Uncertainty principles compared for a linear-plus-quadratic potential in three dimensions

A particle in three dimensions has H = −∇² + V with V = 9r² + 2r (ħ²/2m = 1). E₀ is its lowest energy with angular momentum ℓ = 2. Find which inequalities for the kinetic energy T bound E₀, and how well.

Bounds are rounded outwards (lower ones down, upper ones up). Gaps and percentages come from the rounded numbers as printed.

Writing ψ = r²Yf(r), with Y a spherical harmonic, makes f a radial function in 7 dimensions, with ∇²f = f″ + 6f′/r and weight r⁶.

The radial field r^q has divergence (q + 6)r^(q − 1), so Cauchy–Schwarz gives 4T⟨r^(2q)⟩ ≥ (q + 6)²⟨r^(q − 1)⟩². The power means ⟨r^k⟩^(1/k) grow with k.

Hardy, q = −1. T ≥ (25/4)⟨1/r²⟩, so H ≥ U = 9r² + 2r + 25/(4r²), and
  r²(U − 33/2) = 9r⁴ + 2r³ − 33r²/2 + 25/4 = (r − 5/6)²(9r² + 17r + 11/60) + (27/5)(r − 115/108)² ≥ 0
gives E₀ ≥ 33/2 = 16.5.

Coulomb, q = 0. With s = 1/⟨1/r⟩, T ≥ 9/s², while ⟨r²⟩ ≥ s² and ⟨r⟩ ≥ s. So ⟨H⟩ ≥ F = 9s² + 2s + 9/s², and
  s²(F − 159/8) = 9s⁴ + 2s³ − 159s²/8 + 9 = (s − 1)²(9s² + 20s + 1) + (81/8)(s − 8/9)² ≥ 0
gives E₀ ≥ 159/8 = 19.875.

Intermediate, q = 1/2. With s = ⟨r⟩, ⟨1/√r⟩² ≥ 1/s and T ≥ 169/(16s²), while ⟨r²⟩ ≥ s² and ⟨r⟩ = s. So ⟨H⟩ ≥ F = 9s² + 2s + 169/(16s²), and
  s²(F − 43/2) = 9s⁴ + 2s³ − 43s²/2 + 169/16 = (s − 1)²(9s² + 20s + 11/2) + 4(s − 9/8)² ≥ 0
gives E₀ ≥ 43/2 = 21.5.

Heisenberg, q = 1. With s = √⟨r²⟩, T ≥ 49/(4s²). But ⟨r⟩ ≤ s points the wrong way for 2r, so the minimum of 9s² + 2s + 49/(4s²), about 23.13, is not shown to be a bound. Numerically it lies above E₀.

Upper bound. The mean energy of any trial state is at least E₀. The state f = e^(−a²r²/2) has ⟨rⁿ⁺²⟩/⟨rⁿ⟩ = (n + 7)/(2a²) and ⟨r⟩ = 16/(5√π·a), and kinetic energy 7a²/2. So ⟨H⟩ = 7a²/2 + 63/(2a²) + 32/(5√π·a), which has a minimum near a = 1.77, and a = 7/4 gives E₀ ≤ 343/32 + 72/7 + 128/(35√π) < 23.068.

So 21.500 ≤ E₀ ≤ 23.068, a gap of 6.8% of the height above the bottom of the well. Numerically (uncertified) E₀ ≈ 23.0591. On the same scale the lower bounds 16.500, 19.875 and 21.500 miss it by 28%, 14% and 6.8%, and the upper by 0.039%.